Is HgI₂ linear or bent?

Let ρ be the departure of the I–Hg–I angle of HgI₂ from 180°, in radians, and model the bend as motion in a whole plane with radius ρ. In cm⁻¹,

H = −0.0871∇² + V, V = 7827ρ² − 1301ρ⁴ + 510ρ⁶.

V was fitted to MP2/def2-TZVPP energies along a relaxed scan to ρ = 0.8 (rms error 2 cm⁻¹), and K = 0.0871 comes from the mass-weighted length of that path's inner part; the rounded numbers define H. Its levels E(n, ℓ) have n radial nodes and angular momentum ℓ. Bound γ = 1 − 4[E(0,1) − E(0,0)]/[E(1,0) − E(0,0)], which is −1 for a harmonic linear molecule and +1 for a rigidly bent one. All claims are about this model, not about experiment.

Bounds, including derived ones, are rounded outwards (lower ones down, upper ones up). Slacks come from the printed numbers.

V is lowest at 180°, with harmonic quantum 2√(0.0871·7827) = 52.22. Put t = ρ². The uncertainty relation in sector ℓ is ⟨−∇²⟩⟨t⟩ ≥ (ℓ + 1)², so a line under V(t) gives a bound. V exceeds its tangent at t = b by (−1301 + 1020b + 510t)(t − b)², which is nonnegative only for b ≥ 1.27. For ℓ = 0, b = 1.2755 gives −0.02 + 2√(0.0871·6997.3064), so E(0,0) ≥ 49.3. For ℓ = 1, b = 1.2755 gives −0.02 + 4√(0.0871·6997.3064), so E(0,1) ≥ 98.7. For ℓ = 2, b = 1.2755 gives −0.02 + 6√(0.0871·6997.3064), so E(0,2) ≥ 148.1.

From above, the radial function ρ^p exp(−kt) has ⟨tʲ⟩ = (p + 1)…(p + j)/(2k)ʲ and kinetic energy 2Kk(1 + ℓ²/p), or 2Kk at ℓ = 0. For ℓ = 0, p = 0 and k = 150 give kinetic energy 26.13000 and ⟨V⟩ = 26.09000 − 0.02891 + 0.00011, so E(0,0) ≤ 52.1913. For ℓ = 1, p = 1 and k = 150 give kinetic energy 52.26000 and ⟨V⟩ = 52.18000 − 0.08673 + 0.00045, so E(0,1) ≤ 104.3538. For ℓ = 2, p = 2 and k = 150 give kinetic energy 78.39000 and ⟨V⟩ = 78.27000 − 0.17347 + 0.00113, so E(0,2) ≤ 156.4877.

Barta's bound, the least local energy Hψ/ψ of a nodeless radial function, can follow the shape of V. The function exp(−137.9t)(1 + 1.89t)^(−6.3) has local energy

(52.1928 + 189.767t + 1250.58t² − 115.249t³ − 2719.5t⁴ + 1821.77t⁵)/(1 + 1.89t)²,

which dips to 52.1796 at t = 0.0035 and 57.3885 at t = 1. The table gives its minimum, checked by Sturm's theorem, and each bound's slack, which is its distance to the opposite bound in the last row of the final table, relative to the zero-point energy 52.19.

ℓ | Barta's function | bound | slack | slack of the tangent | slack from above
0 | exp(−137.9t)(1 + 1.89t)^(−6.3) | 52.179 | 0.023% | 5.5% | 0.00037%
1 | ρ exp(−134.17t)(1 + 1.04t)^(−15) | 104.3447 | 0.017% | 11% | 0.00077%
2 | ρ² exp(−126.765t)(1 + 0.574t)^(−40) | 156.4844 | 0.0049% | 16% | 0.0014%

E(1,0) has a node, so Barta's bound does not reach it. Write V = −42.25 + 7030.1ρ² + (25 + 510ρ²)(ρ² − 1.3)², and replace the square of R = ρ² − 1.3 by RPR ≤ R², where P projects on N states of the oscillator in front (and likewise for ρR, with ρ times those states), as Bazley and Fox do. That lowers every level and leaves a finite matrix. With Ritz values from above, in N + 2 states:

N | E(0,0) | E(0,1) | E(0,2) | E(1,0) | γ | time
1 | [52.118, 52.192] | [104.19, 104.36] | [156.23, 156.49] | [109, 157] | [−2.7, −0.9] | 10 ms
2 | [52.191045, 52.191108] | [104.35321, 104.35341] | [156.48656, 156.48696] | [156.15, 156.46] | [−1.0071, −1.0010] | 10 ms
3 | [52.191107, 52.191108] | [104.35340, 104.35341] | [156.48695, 156.48696] | [156.45768, 156.45824] | [−1.00112, −1.00110] | 10 ms

So in this model HgI₂ is close to the linear limit. E(1,0) − E(0,2), which is zero for an oscillator, lies in [−0.02928, −0.02871].

Gaps and ratios use the printed bounds unless stated. Intermediate decimals and uncertified values are each rounded from full precision. The verdict uses the row N = 3.